Frustrating spins 1 and 7/2 on a centred tetrahedron

Sites 1, 2, 3, 4 have spin s = 7/2; site 5 has spin s = 1. H = Σ J Sᵢ·Sⱼ over 10 bonds:
J = 2 on 1–3, 2–3, 3–4
J = 1 on 1–5, 2–5, 4–5
J = x on 1–2, 1–4, 2–4, 3–5
As x rises from 0, bound the first point x* at which the ground state's total spin changes.

Bounds are rounded outwards (lower ones down, upper ones up), and the intercepts and slopes of the states' lines are rounded up. Percentages come from the printed bounds.

Write H = A + xB. For x ≤ 0, Lieb–Mattis applies to the sublattices {1,2,4} and {3,5}, of spins 3×7/2 = 21/2 and 7/2 + 1 = 9/2, so S = 6. Let E be the lowest energy with S = 6, and F that of the other 15 sectors. Certified diagonalization (<0.1 s) gives, at x = 0:
S | multiplets | energy ≥ | slope ⟨B⟩ ≤
2 | 90 | −60.001 | 4.251
3 | 111 | −68.001 | 11.751
4 | 123 | −76.001 | 20.251
5 | 126 | −84.001 | 29.751
6 | 120 | −92.001 | 40.251
7 | 105 | −82.567 | 38.475
8 | 85 | −71.400 | 35.982
9 | 64 | −55.645 | 36.961
The 8 sectors left out have energy ≥ −52.001.

Split B into solvable pieces, with S(…) summing spins:
  0.5 S(1,2,4)² ≥ 0.5×(1/2)×(3/2) = 0.375
  S₃·S₅ ≥ −1×(7/2 + 1) = −4.5
Subtract the squares' s(s+1) terms, 1.5×15.75 = 23.625. So B ≥ 0.375 − 4.5 − 23.625 = −27.75. By Weyl, F ≥ −84.001 − 27.75x while E's state at x = 0 gives E ≤ −91.999 + 40.251x, so x* ≥ 7.998/68.001 ≥ 0.117.

E and F are concave, so they lie above their chords and below their states' lines ⟨A⟩ + x⟨B⟩. The spin holds while one of E's lines is under F's chords, and has changed once one of F's lines is under E's chords. A coarse scan first finds the spin changed at x = 1, so start there.
x = 1: E ≥ −51.751 with line −91.999 + 40.251x, and F ≥ −56.251 (S = 3) with line −67.999 + 11.751x.
  −91.999 + 40.251x minus F's chord is −7.998 at 0 and 4.503 at 1, so x* ≥ 1×7.998/12.501 ≥ 0.63.
  S = 5's line from x = 0, −83.999 + 29.751x, minus E's chord is 8.002 at 0 and −2.497 at 1, so x* ≤ 1×8.002/10.499 ≤ 0.763.
x = 0.7: E ≥ −63.826 with line −91.999 + 40.251x, and F ≥ −63.176 (S = 5) with line −83.999 + 29.751x.
  [0, 0.7] is safe: at worst, at 0.7, −63.823 < −63.176.
  −91.999 + 40.251x minus F's chord is −0.6473 at 0.7 and 4.503 at 1, so x* ≥ 0.7 + 0.3×0.6473/5.1503 ≥ 0.737.
x = 0.77: E ≥ −61.0076 with line −91.9999 + 40.2501x, and F ≥ −61.0926 (S = 5) with line −83.9999 + 29.7501x.
  −91.9999 + 40.2501x minus F's chord is −0.64883 at 0.7 and 0.085277 at 0.77, so x* ≥ 0.7 + 0.07×0.64883/0.734107 ≥ 0.7618.
  −83.9999 + 29.7501x minus E's chord is 0.65117 at 0.7 and −0.084723 at 0.77, so x* ≤ 0.7 + 0.07×0.65117/0.735893 ≤ 0.7620.

So 0.7618 ≤ x* ≤ 0.7620. The width is 0.026% of the lower end, and Weyl's bound reached 15% of that end. To first order in x, S = 5 would cross at (−84.001 + 92.001)/(40.251 − 29.751) ≈ 0.762. Classical spins start to cant near 0.762. Further diagonalization finds a ground state with S = 5 at x = 0.764; S = 3 at x = 1; S = 1 at x = 1.5; S = 0 at x = 2 and 3; S = 1 at x = 5; S = 2 at x = 10.